Casimir bounds for Ni₈Cu₃ as an 11-site fragment of the face-centred cubic lattice

Sites 1…6, 8, 9 are Ni²⁺ (s = 1); sites 7, 10, 11 are Cu²⁺ (s = 1/2). H = Σ J Sᵢ·Sⱼ over 20 bonds (model values, cm⁻¹):
J = 100 on 7–10, 7–11
J = 40 on 2–7, 3–7, 5–7, 5–10, 6–7, 6–11, 7–8, 7–9, 8–10, 9–11
J = −4 on 1–2, 1–5, 2–5, 2–6, 3–4, 3–8, 3–9, 4–9
Bound E₀, the lowest of its 52,488 energies, by splitting H into solvable pieces.

Bounds are rounded outwards (lower ones down, upper ones up). Gaps, the slack and its shares come from the printed numbers.

If H is a sum of pieces, E₀ is at least the sum of their lowest eigenvalues. S(A) sums the spins on the sites A, so S(A)² = Σ s(s+1) + 2Σ Sᵢ·Sⱼ. Two such spins of sizes a and b, coupled to c (written a ⊗ b → c), have S(A)·S(B) = [c(c+1) − a(a+1) − b(b+1)]/2. Images are under (1 4)(2 3)(5 9)(6 8)(10 11).

Minimizing each bond, E₀ ≥ −8×4×1×1 − 10×40×(1/2)×(1 + 1) − 2×100×(1/2)×(1/2 + 1) = −582. That would need S₇·S(2,3,5,6,8,9,10,11) = −6×1 − 2×0.75 = −7.5, below its minimum −4.

A star is a site with some of its neighbours. A linear program shares the couplings among stars:
  20 S₇·S(2,3,5,6,8,9,10,11) ≥ −20×(1/2)×(7 + 1) = −80
  20 S₇·S(2,5,8,10,11) ≥ −20×(1/2)×(4 + 1) = −50; likewise S₇·S(3,6,9,10,11)
  40 S₁₀·S(5,7,8) ≥ −40×(1/2)×(5/2 + 1) = −70; likewise S₁₁·S(6,7,9)
  −4 S₁·S₂ ≥ −4×1×1 = −4; likewise S₃·S₄
  −4 S₁·S₅ ≥ −4×1×1 = −4; likewise S₄·S₉
  −4 S₂·S₅ ≥ −4×1×1 = −4; likewise S₃·S₉
  −4 S₂·S₆ ≥ −4×1×1 = −4; likewise S₃·S₈
Pairs in several pieces get their full J: 2×20 = 40 on 2–7, 5–7, 6–7; 40 + 3×20 = 100 on 7–10 (and pairs equivalent by symmetry). So E₀ ≥ −80 − 2×50 − 2×70 − 2×4 − 2×4 − 2×4 − 2×4 = −352. Triangles such as S(1,2,5)² gain nothing. Bicliques such as S(1,7)·S(2,5) gain nothing.

S(A)², S(B)² and S(A)·S(B) commute, so mixed pieces are solvable too, bonded or not:
  40 S(5,8)·S(7,10) + 50 S(7,10)² is least at 2 ⊗ 1 → 1: 40×(−3) + 50×2 = −20 [2 images]
  −4 S₁·S₂ ≥ −4×1×1 = −4; likewise S₃·S₄
  −4 S₁·S₅ ≥ −4×1×1 = −4; likewise S₄·S₉
  −4 S₂·S₅ ≥ −4×1×1 = −4; likewise S₃·S₉
  −4 S₂·S₆ ≥ −4×1×1 = −4; likewise S₃·S₈
  40 S₂·S₇ ≥ −40×(1/2)×(1 + 1) = −40; likewise S₃·S₇
Subtract the squares' s(s+1) terms, 200×0.75 = 150. So E₀ ≥ −2×20 − 2×4 − 2×4 − 2×4 − 2×4 − 2×40 − 150 = −302.

Any state's mean energy bounds E₀ from above. A collinear state with 7, 10, 11 down frustrates 7–10, 7–11 and gives −10×20 − 8×4 + 2×25 = −182. In a coupled state Sᵢ acts as gᵢS(A) (projection theorem), with g = 1 at first. Joining A to B adds the energy K times the product S(A)·S(B), where K = Σ J gᵢgⱼ over the bonds between them:
  Align S(1,4) to 2: g = 1/2.
  Align S(2,3) to 2: g = 1/2.
  Align S(5,8) to 2: g = 1/2.
  Align S(6,9) to 2: g = 1/2.
  S(5,8) with S₁₀, 2 ⊗ 1/2 → 3/2: product (3.75 − 6 − 0.75)/2 = −1.5, K = 2×40×(1/2) = 40, energy −60; g scales by (6 − 1.5)/3.75 = 6/5 and −1/5.
  S(6,9) with S₁₁, 2 ⊗ 1/2 → 3/2: product (3.75 − 6 − 0.75)/2 = −1.5, K = 2×40×(1/2) = 40, energy −60; g scales by (6 − 1.5)/3.75 = 6/5 and −1/5.
  S(5,8,10) with S(6,9,11), 3/2 ⊗ 3/2 → 3: product (12 − 3.75 − 3.75)/2 = 2.25, K = 0, energy 0; g scales by 1/2 and 1/2.
  S(2,3) with S(5,6,8,9,10,11), 2 ⊗ 3 → 5: product (30 − 6 − 12)/2 = 6, K = −4×4×(3/10)×(1/2) = −2.4, energy −14.4; g scales by (6 + 6)/30 = 2/5 and 3/5.
  S(2,3,5,6,8,9,10,11) with S₇, 5 ⊗ 1/2 → 9/2: product (24.75 − 30 − 0.75)/2 = −3, K = 2×40×(1/5) + 4×40×(9/50) + 2×100×(−3/50) = 32.8, energy −98.4; g scales by (30 − 3)/24.75 = 12/11 and −1/11.
  S(1,4) with S(2,3,5…11), 2 ⊗ 9/2 → 13/2: product (48.75 − 6 − 24.75)/2 = 9, K = −2×4×(12/55)×(1/2) − 2×4×(54/275)×(1/2) = −456/275, energy −4104/275.
So E₀ ≤ −2×60 − 14.4 − 98.4 − 4104/275 < −247.72, with S = 13/2.

method | certified E₀ | relative gap to −250.84
20 bonds | ≥ −582.00 | 132%
+ 309 stars | ≥ −352.00 | 40%
+ 10 triangles | ≥ −352.00 | 40%
+ 10 bicliques | ≥ −352.00 | 40%
12 pieces as above | ≥ −302.00 | 20%
best mixed pieces found on pairs, ≤ 6 connected sites, stars or bicliques (0.4 s) | ≥ −261.78 | 4.4%
SDP, ⟨O†O⟩ ≥ 0 for O linear in the spins (30 moments, <0.1 s) | ≥ −431.32 | 72%
SDP, O quadratic (736 moments, 0.7 s) | ≥ −252.54 | 0.68%
collinear | ≤ −182.00 | 27%
coupled | ≤ −247.72 | 1.2%
matrix-product state (12 multiplets kept, S = 13/2, 0.8 s) | ≤ −250.84 | 0

Uncertified ⟨Sᵢ·Sⱼ⟩, averaged over images, in the matrix-product state (coupled state in brackets): 0.968 (0.982) on 1–2, 0.876 (0.884) on 1–5, 0.837 (0.900) on 2–5, 0.816 (0.900) on 2–6, −0.643 (−0.600) on 2–7, −0.479 (−0.540) on 5–7, −0.710 (−0.750) on 5–10, −0.466 (−0.540) on 6–7, −0.749 (−0.750) on 6–11, 0.105 (0.180) on 7–10. The last split's slack, −250.84 + 302 = 51.16, divides among its pieces by how far their means in that state (from unrounded correlations) exceed their minima:
piece | mean | minimum | share with images
40 S₂·S₇ | −25.7 | −40 | 56%
40 S(5,8)·S(7,10) + 50 S(7,10)² | −10.7 | −20 | 36%
−4 S₂·S₆ | −3.27 | −4 | 3%
−4 S₂·S₅ | −3.35 | −4 | 3%
−4 S₁·S₅ | −3.50 | −4 | 2%
−4 S₁·S₂ | −3.87 | −4 | 1%
Rounding makes the shares total 101%.